¹²B in the p3/2–p1/2 shell model with pairing and quadrupole forces, spin 0

¹²B is modelled as three protons and five neutrons outside an inert ⁴He core, in the finite basis of the orbits 0p3/2 and 0p1/2 at ε = 0 and 3 MeV. They interact only through isovector pairing of time-reversed states, with G = 1.5 MeV (so that a J = 0 pair in one orbit gains (j + ½)G), and the force −1.5 MeV·(r₁r₂/b²)² P₂(cos θ₁₂) between distinct nucleons, for oscillator orbitals of length b. Bound E, the lowest of the 4 levels with spin I = 0.

After allowing for any numerical error, bounds are rounded outwards (lower ones down, upper ones up). Gaps come from the printed numbers.

Diagonal elements of the interaction V, in MeV:
p3/2–p3/2, J = 0…3: −4.88, −0.38, 1.13, −0.38
p3/2–p1/2, J = 1, 2: −1.88, −0.38 (T = 0) and 1.88, 0.38 (T = 1)
p1/2–p1/2, J = 0, 1: −1.50, 0
Between J = 0 pairs in p3/2, p1/2, V ≈ [−4.88, −4.77; −4.77, −1.50].

Average over all determinants of protons (p3/2)³, neutrons (p3/2)⁴ (p1/2)¹. Pair counts times means of the unrounded V, isospin 0 then 1, are 7.5·(−0.375) + 13.5·0.125 for p3/2–p3/2 and 1.5·(−0.938) + 5.5·0.938 for p3/2–p1/2. With Σε = 3, this centroid, taken without regard to spin, is 5.63.

H is the sum over 28 pairs of V + (ε₁ + ε₂)/7, whose lowest eigenvalues, with their (J, T), are at least −7.980 (0, 1), −3.474 (1, 0), −0.376 (3, 0) and −0.109 (2, 1). So E ≥ 28·(−7.980) ≥ −223.44. By Yang's bound one pair state holds at most 8·6/(2·12) = 2 pairs, so filling the multiplets gives E ≥ 6·(−7.980) + 6·(−3.474) + 14·(−0.376) + 2·(−0.109) ≥ −74.21.

Minimizing ⟨H⟩ over two-body density matrices that obey necessary conditions gives a lower bound. Coupled to good angular momentum, the matrix has 15 entries, with ⟨I²⟩ = 0 and ⟨T²⟩ ≥ 2. D, Q and G require ⟨O†O⟩ ≥ 0 for O = aa, a†a† and a†a, and T1 and T2 require ⟨O†O + OO†⟩ ≥ 0 for a†a†a† and a†a†a, in blocks labelled by the rank and isospin of O. Where a row's optimum clearly violates a block not yet imposed, one is named. The last row gives up isospin averaging, to fix exactly Z = 3 valence protons.
conditions | blocks, largest size | E ≥ | gap | violated eigenvalue | time
D | 6, 3 | −118.56 | 3177% | G(1, 0): −4.7 | 20 ms
DQ | 12, 3 | −23.80 | 677% | G(1, 0): −0.89 | 20 ms
DG | 14, 4 | −10.24 | 319% | Q(1, 0): −0.12 | 40 ms
DQG | 20, 4 | −8.01 | 260% | T2(3/2, 1/2): −0.039 | 40 ms
+T1 | 27, 5 | −8.01 | 260% | T2(3/2, 1/2): −0.039 | 50 ms
+T2 | 36, 17 | −7.20 | 239% | – | 0.1 s
+sharp Z | 40, 33 | 0.33 | 40% | – | 0.3 s
From above, diagonalization (28 states, 40 ms) gives 1.84. So 0.33 ≤ E ≤ 1.84 MeV, with the lower bound from the +sharp Z row, whose own certificate isn't printed. Gaps to that upper bound are shares of 3.79 MeV, the trial state's gain below the centroid.

In the trial state, the DQG certificate's squares make up its gap of 9.85 MeV (G 99%, Q 1%). Of its 8 G blocks, these matter most. Listed, from unrounded values, are the lowest eigenvalue at the DQ optimum, the MeV lost if the block is dropped, its squares' value in the trial state, and the main transitions in its leading square (where that is well determined).
block | eigenvalue | loss | value | transitions
(1, 0) | −0.89 | 7.1 | 6.41 | –
(2, 0) | −0.40 | 2.3 | 3.20 | 66% p1/2→p3/2, 34% p3/2→p1/2
(3, 0) | −0.14 | 0.44 | 0.15 | 100% p3/2→p3/2

The orbits' occupations (uncertified), and the number of pairs in the fullest J = 0 isotriplet:
optimum | p3/2 | p1/2 | pairs
DQ | 5.78 | 2.22 | 5.17
DQG | 5.93 | 2.07 | 3.01
+T1 | 5.93 | 2.07 | 3.01
+T2 | 6.09 | 1.91 | 2.87
diagonalization | 5.95 | 2.05 | 2.41

The lowest level of each of these spins, with the same H, has these two lower bounds and upper bound:
I | DQG | +T2, proton number fixed exactly | E ≤
0 | −8.01 | 0.33 | 1.84
1 | −6.69 | −0.30 | 1.66
2 | −4.03 | 1.60 | 2.75
3 | 0.85 | 6.43 | 7.02
4 | 9.23 | 14.24 | 14.26
These figures can't order I = 0 or 2 against I = 1. Above the I = 1 level, I = 3 lies at 4.77 to 7.32 and I = 4 lies at 12.58 to 14.56 MeV.